Random springs in a harmonic triangular tube: the zero-point energy

Atoms of mass 1 on the infinite triangular tube (three legs, joined by a triangle of rungs at every step) have one displacement x each. A site has 2 leg bonds and 2 rung bonds. A bond costs ½K(x_i − x_j)², with K = 1 (leg) and 2 (rung). Independently, with probability 1/2, each bond has its stiffness multiplied by 4.
Bound the quantum ground-state energy per atom, e, with ħ = 1.

Bounds and ranges, including those in percent, are rounded outwards (lower ends down, upper ends up). Gaps and other percentages come from the printed bounds.

Let ξ = 1 or 4 be the factor on a bond's stiffness, so that ξ_k = ⟨ξᵏ⟩ = 5/2, 17/2, 65/2, 257/2, 1025/2. With D the force-constant matrix in mass-weighted coordinates, e = ½ tr √D per atom. This is 1.15125 to 1.15130 if every ξ = 1, and 2.30250 to 2.30259 if every ξ = 4. It is jointly concave in the ξ's and, as a trace norm, jointly convex in their square roots. By Jensen's inequality, the uniform crystal with ξ = 5/2 gives e ≤ 1.8204, and that with ξ = 9/4 = ⟨√ξ⟩² gives e ≥ 1.7268. The latter is also the energy of two pure domains, up to rounding.

At most μ₀ = 1 mode per atom can have ω > 0. The moments μ_k = tr Dᵏ per atom are sums over closed walks on the springs. Staying on one has the weight K(1/m_i + 1/m_j), and stepping to another at the same atom ±K/m. Using one bond j times brings a factor ξ_j:
μ₁ = 6ξ₁ = 15
μ₂ = 20ξ₂ + 26ξ₁² = 665/2
μ₃ = 72ξ₃ + 252ξ₁ξ₂ + 56ξ₁³ = 8570
μ₄ = 272ξ₄ + 1184ξ₁ξ₃ + 594ξ₂² + 1220ξ₁²ξ₂ = 238881
μ₅ = 1056ξ₅ + 5520ξ₁ξ₄ + 5700ξ₂ξ₃ + 7540ξ₁²ξ₃ + 7100ξ₁ξ₂² + 2160ξ₁³ξ₂ − 160ξ₁⁵ = 6974375

Now 2e sums ω over the modes, and μ_k sums ω²ᵏ. By Hölder's inequality, e ≤ ½√(μ₀μ₁) ≤ 1.9365 and e ≥ ½√(μ₁³/μ₂) ≥ 1.5929. Polynomials that are nonnegative for ω ≥ 0 and have no odd power beyond ω, summed over the modes, do better:
(ω − 3)²(ω − 5)²(ω² + 16ω + 79) = ω⁶ − 83ω⁴ + 3811ω² − 15360ω + 17775 ≥ 0, so 30720e ≤ 17775μ₀ + 3811μ₁ − 83μ₂ + μ₃, or e ≤ 1.8201.
ω(ω − 4)²(ω − 5)²(101ω³ + 1818ω² + 11821ω + 29160) = 101ω⁸ − 8682ω⁶ + 291381ω⁴ − 5769200ω² + 11664000ω ≥ 0, so 23328000e ≥ 5769200μ₁ − 291381μ₂ + 8682μ₃ − 101μ₄, or e ≥ 1.7117.

Such polynomials with n double roots need the moments up to μ_2n, and the best roots are Gauss nodes. The moments are exact, from an expansion in the fluctuations of ξ with the listed number of terms.
n | μ_2n/μ_(2n−1) | terms | e ≥ | e ≤ | gap/upper bound | seconds from n − 1 to n
2 | 27.9 | 101 | 1.724 | 1.816 | 5.1% | 0.003
3 | 30.1 | 669 | 1.751 | 1.796 | 2.5% | 0.005
4 | 31.3 | 4118 | 1.7616 | 1.7872 | 1.4% | 0.02
5 | 32.2 | 23854 | 1.7670 | 1.7836 | 0.93% | 0.1
6 | 32.8 | 132260 | 1.7700 | 1.7817 | 0.66% | 0.7
8 | 33.7 | 3719345 | 1.7731 | 1.7798 | 0.38% | 26
In all, 1.7731 ≤ e ≤ 1.7798.

The random mixture lies 2.6% to 3.1% above two pure domains. At other probabilities, with n = 7:
probability | μ₁ | μ₂ | e ≥ | e ≤ | excess over domains
0.1 | 7.8 | 93.94 | 1.2788 | 1.2880 | 0.9% to 1.8%
0.25 | 10.5 | 174.625 | 1.4711 | 1.4806 | 2.2% to 2.9%
0.75 | 19.5 | 519.625 | 2.0470 | 2.0547 | 1.5% to 2.0%
0.9 | 22.2 | 645.94 | 2.2005 | 2.2076 | 0.5% to 1.0%